Band bottom of a rectangular array of quantum dots with plane group p2mg

A particle in the infinite continuum has H = −∇²/(4π²) + V. The cell is spanned by perpendicular vectors of lengths 1 and 1.5. With centres in fractional coordinates, V = −3 in discs of radius 0.07 centred at (0, 0) and (1/2, 0); V = −3 in discs of radius 0.15 centred at (1/4, 1/4) and (3/4, 3/4); and V = 0 elsewhere. Bound its least energy E₀.

Bounds are rounded outwards (lower ones down, upper ones up), and each term in a sum's upper bound is rounded up. Percentage widths come from the printed numbers.

The discs fill f = 2×π×0.07²/1.5 ≈ 0.020525 and 2×π×0.15²/1.5 ≈ 0.094248 of the cell. So ⟨V⟩ ≈ −0.34432, its variance is σ² ≈ 0.9144, and −3 ≤ E₀ ≤ −0.344. Wave vectors are listed in the reciprocal basis, so exp(2πi G·r) is periodic for integers G = (h, j), and |G|² = h² + (4/9)j². The ground state is periodic, and every wave but the constant has kinetic energy t = |G|² ≥ 4/9. Temple's bound fails, since 4/9 − 3 doesn't exceed ⟨V⟩. Capping all those t at 4/9 lowers H to 4/9 + V minus 4/9 times the projector on the constant. So E is a lower bound if 4/9 + V − E is positive, with harmonic mean at least 4/9. At E = −2.615 that mean is 1/(0.020525/(4/9 − 0.385) + 0.094248/(4/9 − 0.385) + 0.885227/(4/9 + 2.615)) ≈ 0.4504.

The Fourier coefficients are V(G) = Σ V f F S, where F = 2J₁(x)/x at x = 2π|G| × radius, and S is the mean of exp(−2πi G·r) over the centres. Let w sum |V(G)|² over a set of equivalent G, so that by Parseval the w total σ². Among the first shells, it vanishes for (1, 0) and (1, 2). Off the constant, H ≥ t − 3, so by the Schur complement any E below −23/9 with Σ w/(t − 3 − E) ≤ ⟨V⟩ − E is a lower bound. Try E = −2.56, with F and w calculated from unrounded values:

G | count | t | x | F | S | w | w/(t − 0.44) ≤
(0, 1) | 2 | 4/9 | 0.29, 0.63 | 0.989, 0.951 | 1, 0 | 0.0074215 | 1.6699
(1, 1) | 4 | 13/9 | 0.53, 1.13 | 0.965, 0.848 | 0, −1 | 0.22993 | 0.2290
(0, 2) | 2 | 16/9 | 0.59, 1.26 | 0.958, 0.815 | 1, −1 | 0.05884 | 0.0440
(2, 0) | 2 | 4 | 0.88, 1.88 | 0.906, 0.617 | 1, −1 | 0.02815 | 0.0080
(0, 3) | 2 | 4 | 0.88, 1.88 | 0.906, 0.617 | 1, 0 | 0.00623 | 0.0018
(2, 1) | 4 | 40/9 | 0.93, 1.99 | 0.896, 0.581 | 1, 0 | 0.0122 | 0.0031

The remaining 0.5716, or 63% of σ², has t ≥ 5 and adds at most 0.1254. The total, 2.0812, is under ⟨V⟩ − E ≥ 2.2156, so E₀ ≥ −2.56, which beats −2.615.

Now keep all waves below t = Λ, and write [g] for a function's matrix in them. Schur's bound subtracts ([V²] − [V]²)/(Λ − 3 − E) from [V]. Capping the kinetic energy at Λ replaces [V] by [1/(Λ + V − E)]⁻¹ − Λ + E, since a positive g is at least [1/g]⁻¹. Either way, E is a lower bound if t plus that matrix has no eigenvalue below E.

waves | Λ | Ritz (upper) | Schur | capped | width/(⟨V⟩ − E₀) | time
1 | 4/9 | −0.34 | −2.92 | −2.62 | 408% | 6 ms
9 | 16/9 | −0.54 | −2.27 | −1.68 | 204% | 7 ms
27 | 52/9 | −0.76 | −1.13 | −1.02 | 47% | 8 ms
65 | 136/9 | −0.895 | −0.931 | −0.928 | 5.9% | 15 ms
199 | 388/9 | −0.9012 | −0.9085 | −0.9082 | 1.3% | 83 ms
599 | 128 | −0.9031 | −0.9046 | −0.9045 | 0.25% | 0.9 s

So −0.9045 ≤ E₀ ≤ −0.9031. The table's percentages take ⟨V⟩ − E₀ as 0.55878. From 65 waves on, the width falls about as Λ^−1.5. The Ritz state has kinetic energy 0.77, and 0.87% and 55% of its weight in the two sets of discs, which fill 2.1% and 9.4%.

Second-order perturbation theory has Σw/t ≈ 0.0167 + 0.1592 + 0.0331 + 0.0070 + 0.0016 + 0.0027, plus at most 0.1144. Its energy, in [−0.680, −0.564], is provably too high.

At other strengths:

V scaled by | ⟨V⟩ | capped, one wave | E₀ from 199 waves
−1 | 0.344 | 0.045 | [0.1821, 0.1833]
0.25 | −0.086 | −0.401 | [−0.1074, −0.1071]
1 | −0.344 | −2.615 | [−0.9082, −0.9012]
4 | −1.377 | −11.609 | [−8.345, −8.271]